Uncertainty principles compared for a Coulomb-plus-quadratic potential in two dimensions

(a) A particle in two dimensions has H = −∇² + V with V = 4r² − 10/r (ħ²/2m = 1). E₀ is its lowest energy with angular momentum ℓ = 2. Find which inequalities for the kinetic energy T bound E₀, and how well.
(b) As in (a), with ℓ = 3.

Bounds are rounded outwards (lower ones down, upper ones up). Gaps and percentages come from the rounded numbers as printed.

(a) Writing ψ = r²e^(2iθ)f(r) makes f a radial function in 6 dimensions, with ∇²f = f″ + 5f′/r and weight r⁵.

The radial field r^q has divergence (q + 5)r^(q − 1), so Cauchy–Schwarz gives 4T⟨r^(2q)⟩ ≥ (q + 5)²⟨r^(q − 1)⟩². The power means ⟨r^k⟩^(1/k) grow with k.

Hardy, q = −1. T ≥ 4⟨1/r²⟩, so H ≥ U = 4r² − 10/r + 4/r², and
  r²(U + 17/4) = 4r⁴ + 17r²/4 − 10r + 4 = (r − 2/3)²(4r² + 16r/3 + 56/9) + (121/36)(r − 20/33)² ≥ 0
gives E₀ ≥ −17/4 = −4.25.

Coulomb, q = 0. With s = 1/⟨1/r⟩, T ≥ 25/(4s²), while ⟨r²⟩ ≥ s² and ⟨1/r⟩ = 1/s. So ⟨H⟩ ≥ F = 4s² − 10/s + 25/(4s²), and
  s²(F + 1/4) = 4s⁴ + s²/4 − 10s + 25/4 = 4(s² − 3/4)² + (25/4)(s − 4/5)² ≥ 0
gives E₀ ≥ −1/4 = −0.25.

Heisenberg, q = 1. With s = √⟨r²⟩, T ≥ 9/s². But ⟨1/r⟩ ≥ 1/s points the wrong way for −10/r, so the minimum of 4s² − 10/s + 9/s², about 3.000, is not shown to be a bound. Numerically it lies above E₀.

Sharing T. A share α holds off the attraction, as αT − 10⟨1/r⟩ ≥ −4/α by q = 0, and the rest uses q = 1, with s = √⟨r²⟩ and T ≥ 9/s². The best share is near 0.63. For α = 2/3 the rest is at least F = 4s² + 3/s², and
  s²(F − 83/12) = 4s⁴ − 83s²/12 + 3 = 4(s² − 83/96)² + 23/2304 ≥ 0
gives E₀ ≥ −6 + 83/12 = 11/12 > 0.91.

Upper bound. The mean energy of any trial state is at least E₀. The state f = e^(−a²r²/2) has ⟨rⁿ⁺²⟩/⟨rⁿ⟩ = (n + 6)/(2a²) and ⟨r⟩ = 15√π/(16a), and kinetic energy 3a². So ⟨H⟩ = 3a² + 12/a² − 15√π·a/4, which has a minimum near a = 1.80, and a = 5/3 gives E₀ ≤ 25/3 + 108/25 − 25√π/4 = 949/75 − 25√π/4 < 1.58.

A more flexible state does better. Take f = (1 + 65r/6)φ with φ = e^(−13r/3), so that f′/φ = 13/2 − 845r/18. Averaging over the normalized φ², ⟨rⁿ⁺¹⟩/⟨rⁿ⟩ = 3(n + 6)/26, so ⟨1/r⟩ = 26/15, ⟨r⟩ = 9/13, ⟨r²⟩ = 189/338, ⟨r³⟩ = 1134/2197 and ⟨r⁴⟩ = 15309/28561. Then
  norm = ⟨4225r²/36 + 65r/3 + 1⟩ = 525/8 + 15 + 1 = 653/8
  kinetic = ⟨714025r²/324 − 10985r/18 + 169/4⟩ = 29575/24 − 845/2 + 169/4 = 20449/24
  potential = ⟨4225r⁴/9 + 260r³/3 + 4r² − 21125r/18 − 650/3 − 10/r⟩ = 42525/169 + 7560/169 + 378/169 − 1625/2 − 650/3 − 52/3 = −252791/338
and E₀ ≤ (20449/24 − 252791/338)/(653/8) < 1.28.

So 0.91 ≤ E₀ ≤ 1.28, a gap of 3.7% of the kinetic energy (9.98). Numerically (uncertified) E₀ ≈ 1.208. On the same scale the lower bounds −4.25, −0.25 and 0.91 miss it by 55%, 15% and 3.0%, and the upper bounds 1.58 and 1.28 by 3.7% and 0.72%.

(b) Writing ψ = r³e^(3iθ)f(r) makes f a radial function in 8 dimensions, with ∇²f = f″ + 7f′/r and weight r⁷.

The radial field r^q has divergence (q + 7)r^(q − 1), so Cauchy–Schwarz gives 4T⟨r^(2q)⟩ ≥ (q + 7)²⟨r^(q − 1)⟩².

Hardy, q = −1. T ≥ 9⟨1/r²⟩, so H ≥ U = 4r² − 10/r + 9/r², and
  r²(U − 3) = 4r⁴ − 3r² − 10r + 9 = (r − 1)²(4r² + 8r + 9) ≥ 0
gives E₀ ≥ 3.

Coulomb, q = 0. With s = 1/⟨1/r⟩, T ≥ 49/(4s²), while ⟨r²⟩ ≥ s² and ⟨1/r⟩ = 1/s. So ⟨H⟩ ≥ F = 4s² − 10/s + 49/(4s²), and
  s²(F − 146/25) = 4s⁴ − 146s²/25 − 10s + 49/4 = 4(s² − 13/10)² + (114/25)(s − 125/114)² + 43/5700 ≥ 0
gives E₀ ≥ 146/25 = 5.84.

Heisenberg, q = 1. With s = √⟨r²⟩, T ≥ 16/s². But ⟨1/r⟩ ≥ 1/s points the wrong way for −10/r, so the minimum of 4s² − 10/s + 16/s², about 8.490, is not shown to be a bound. Numerically it lies above E₀.

Sharing T. A share α holds off the attraction, as αT − 10⟨1/r⟩ ≥ −100/(49α) by q = 0, and the rest uses q = 1, with s = √⟨r²⟩ and T ≥ 16/s². The best share is near 0.44. For α = 5/12 the rest is at least F = 4s² + 28/(3s²), and
  s²(F − 61/5) = 4s⁴ − 61s²/5 + 28/3 = 4(s² − 61/40)² + 37/1200 ≥ 0
gives E₀ ≥ −240/49 + 61/5 = 1789/245 > 7.30.

Upper bound. The state f = e^(−a²r²/2) has ⟨rⁿ⁺²⟩/⟨rⁿ⟩ = (n + 8)/(2a²) and ⟨r⟩ = 35√π/(32a), and kinetic energy 4a². So ⟨H⟩ = 4a² + 16/a² − 25√π·a/8, which has a minimum near a = 1.62, and a = 5/3 gives E₀ ≤ 100/9 + 144/25 − 125√π/24 < 7.64.

So 7.30 ≤ E₀ ≤ 7.64, a gap of 3.2% of the kinetic energy (10.7). Numerically (uncertified) E₀ ≈ 7.533. On the same scale the lower bounds 3.00, 5.84 and 7.30 miss it by 42%, 16% and 2.2%, and the upper by 1.0%.